An electron in a nanocrystal of tetrahedral symmetry with 14 facets

In nm, the crystal is cut out by x ≤ 4, x + y − z ≤ 5 and x + y + z ≤ 6, with their images under permutations of x, y and z and changes of two signs. Bound the lowest eigenvalue λ of the continuum −∇² with hard walls, and the confinement energy 38.1λ/m meV for an effective mass of m = 0.2 electron masses.

Bounds are rounded outwards (lower ones down, upper ones up). Gaps, percentages and energies in meV come from the printed bounds.

facet | copies | corners | area | distance from (0, 0, 0) | copies×area/distance
x = 4 | 6 | (4, −3/2, −1/2), (4, −1/2, −3/2), (4, 3/2, 1/2), (4, 1/2, 3/2) | 4 | 4 | 6
x + y − z = 5 | 4 | (3/2, −1/2, −4), (−1/2, 3/2, −4), (−1/2, 4, −3/2), (3/2, 4, 1/2), (4, 3/2, 1/2), (4, −1/2, −3/2) | 121√3/8 | 5√3/3 | 363/10
x + y + z = 6 | 4 | (4, 1/2, 3/2), (4, 3/2, 1/2), (3/2, 4, 1/2), (1/2, 4, 3/2), (1/2, 3/2, 4), (3/2, 1/2, 4) | 69√3/8 | 2√3 | 69/4

The volume is 32 + 605/6 + 69 = 1211/6, and a ball of that volume has a lower level (Faber–Krahn), so λ ≥ 0.7453. A trial state that is constant on scaled copies of the surface gives λ ≤ π²Σ(area/distance)/(3×volume) ≈ π²×59.550/(3×201.83), at most 0.9707.

The section at height z or −z has the area S = 46 − 2z² for 0 ≤ z ≤ 1/2, 51 − 10z − 2z² for 1/2 ≤ z ≤ 3/2 and 60 − 22z + 2z² for 3/2 ≤ z ≤ 4. By Faber–Krahn in the plane it costs at least V = (2.4048255…)²π/S, so the lowest level of −f″ + Vf is a lower bound. With each slab's least V, integrate −f″ + Vf = 0.68f downwards from f(4) = 0:

down to z | largest S | V ≥ | −f′/f
3.75 | 5.625 | 3.22 | 4.21
3.5 | 7.500 | 2.42 | 2.30
3.25 | 9.625 | 1.88 | 1.66
3 | 12.00 | 1.51 | 1.32
2.75 | 14.63 | 1.24 | 1.10
2.5 | 17.50 | 1.03 | 0.933
2.25 | 20.63 | 0.880 | 0.798
2 | 24.00 | 0.757 | 0.681
1.75 | 27.63 | 0.657 | 0.577
1.5 | 31.50 | 0.576 | 0.482
1.25 | 35.38 | 0.513 | 0.392
1 | 39.00 | 0.465 | 0.308
0.75 | 42.38 | 0.428 | 0.227
0.5 | 45.50 | 0.399 | 0.148
0.25 | 45.875 | 0.396 | 0.074
0 | 46.00 | 0.394 | 0.0018

With no node and f still growing at the middle, λ ≥ 0.68. Among states even under x ↔ y and x ↔ −y, Liu's Crouzeix–Raviart bound (11504 faces) puts the first two levels above 0.761 and 1.4. Given the second, Lehmann–Goerisch turns each Ritz upper bound into a lower one, here with polynomials on 112 tetrahedra:

degree | functions | lower | upper | gap/upper | time
2 | 144 | 0.808 | 0.838 | 3.6% | 20 ms
3 | 490 | 0.82488 | 0.82563 | 0.091% | 60 ms
4 | 1168 | 0.82526 | 0.82538 | 0.015% | 0.2 s
6 | 3968 | 0.825329 | 0.825341 | 0.0015% | 1.1 s

With 0.825329 ≤ λ ≤ 0.825341, the energy is 157.225 to 157.228 meV, of which Faber–Krahn proves 90% and the slices 82%. The lowest level that is odd under x ↔ y lies in [1.63939, 1.64014], by the same method, so it is 155.07 to 155.23 meV higher.